Electron capture from hydrogen (n = 3) into C⁵⁺ (n = 13)

An electron in ℝ³ has H = −½Δ − 6/r_A − 1/r_B in atomic units, with A and B fixed R apart. In ξ = (r_A+r_B)/R and η = (r_B−r_A)/R, the level 14qσ of CH⁶⁺ has axial angular momentum m = 0, one node in ξ and 12 nodes in η, and 15rσ has one more in η (the names are those of the united atom). How close do their energies E come for 70 ≤ R ≤ 100?

Bounds are rounded outwards (lower ones down, upper ones up). Percentages and the tables' bounds on the gap come from the printed numbers.

A's n = 13 parabolic state with n₁ = 1, n₂ = 11 has E ≈ −18/169 − 1/R − 65/(2R²) − 1014/R³, and B's n = 3 state with n₂ = 1 has E ≈ −1/18 − 6/R + 216/R³. To order 1/R these uncertified curves meet at 5/(155/3042) = 98.1, and with all their terms at 87.7. Their combinations have 11 + 1 = 12 or 13 nodes in η.

With E = −2p²/R², 2r_Ar_B(H−E) is the sum of X = −∂(ξ²−1)∂ + p²(ξ²−1) − 7Rξ on ξ > 1 and Y = −∂(1−η²)∂ + p²(1−η²) − 5Rη on |η| < 1. Both levels use X's second eigenvalue α, with Y's 13th or 14th β. Those never coincide, so 14qσ and 15rσ can't cross. As α + β grows with p and vanishes at a level, the level is above a trial energy exactly when α + β > 0 there. On Laguerre and Legendre series, X and Y are diagonal plus a sum of squares. Dropping the squares beyond a cut gives exact floors under α and β, and zeroing the coefficients beyond it gives ceilings.
At R = 86.73 and p = 21.68, 14qσ has α ≤ −519.9 and β ≤ 519.8, so α + β ≤ −0.1, and 15rσ has α ≥ −519.98 and β ≥ 520.04, so α + β ≥ 0.06. In Y, 470.0(1−η²) − 433.7η crests at η = −0.46 with the value 570.1, 50.3 above 14qσ's β ≈ 519.8, so the electron has to tunnel from B to A.

At 86.73, cuts at N Laguerre and L Legendre terms give:
N | L | 14qσ | 15rσ | apart by at least | time
3 | 24 | [−0.273, −0.121] | [−0.216, −0.110] | overlap | 10 ms
4 | 27 | [−0.192, −0.124] | [−0.162, −0.117] | overlap | 20 ms
4 | 30 | [−0.146, −0.124] | [−0.128, −0.122] | overlap | 20 ms
4 | 33 | [−0.1266, −0.1249] | [−0.1263, −0.1246] | overlap | 20 ms
5 | 36 | [−0.125073, −0.125038] | [−0.124964, −0.124932] | 0.000074 | 20 ms
6 | 39 | [−0.125044, −0.125043] | [−0.124938, −0.124936] | 0.000105 | 20 ms

From 70 to 100 the two trade places. The last column has each one's probability (uncertified) of being on B's side of the crest in Y's potential.
R | 14qσ | 15rσ | gap ≤ | on B
70 | [−0.1422, −0.1421] | [−0.1339, −0.1338] | 0.0084 | 0.97, 0.10
86.2 | [−0.12544, −0.12543] | [−0.12517, −0.12516] | 0.00028 | 0.95, 0.05
86.6 | [−0.12513, −0.12512] | [−0.12501, −0.12500] | 0.00013 | 0.72, 0.28
86.73 | [−0.1250431, −0.1250430] | [−0.1249369, −0.1249368] | 0.000107 | 0.46, 0.53
86.9 | [−0.12496, −0.12495] | [−0.12483, −0.12482] | 0.00014 | 0.18, 0.82
87.2 | [−0.12484, −0.12483] | [−0.12460, −0.12459] | 0.00025 | 0.04, 0.96
100 | [−0.1213, −0.1212] | [−0.1157, −0.1156] | 0.0057 | <0.01, >0.99

A table says nothing between its rows, but the product RE falls as R grows, by the virial theorem. So on a stretch [x, y] the gap is at least (y × 15rσ's floor at y − x × 14qσ's ceiling at x)/y. For instance,
on [95.6, 100], (95.6×0.1223 − 100×0.1157)/100 ≥ 0.00121;
on [92.7, 95.6], (92.7×0.1231 − 95.6×0.1185)/95.6 ≥ 0.000865;
on [90.8, 92.7], (90.8×0.1236 − 92.7×0.1205)/92.7 ≥ 0.000566;
on [86.74, 86.783], (86.74×0.125037 − 86.783×0.124905)/86.783 ≥ 7.00×10⁻⁵;
on [86.698, 86.74], (86.698×0.125062 − 86.74×0.124931)/86.74 ≥ 7.04×10⁻⁵;
on [86.653, 86.698], (86.653×0.12509 − 86.698×0.124956)/86.698 ≥ 6.90×10⁻⁵;
on [75.5, 79.5], (75.5×0.1356 − 79.5×0.128)/79.5 ≥ 0.000777;
on [70, 75.5], (70×0.1421 − 75.5×0.1302)/75.5 ≥ 0.00154.
30 stretches prove a gap of at least 6.00×10⁻⁵, 54 stretches (1.5 s) prove 9.80×10⁻⁵, and 101 stretches (2.9 s) prove 0.000104. So the least gap is in [0.000104, 0.000107], which fixes it to 2.9%; its top end is 0.19% of hydrogen's n = 3 binding energy.

The slopes of the two series differ by 5/R² − 65/R³ − 3690/R⁴ = 0.000500 at R = 86.7. With that, Landau–Zener theory (no bound) gives even odds of capture in one passage at the radial speed π(0.000107)²/(2 ln 2 × 0.000500) = 5.2×10⁻⁵.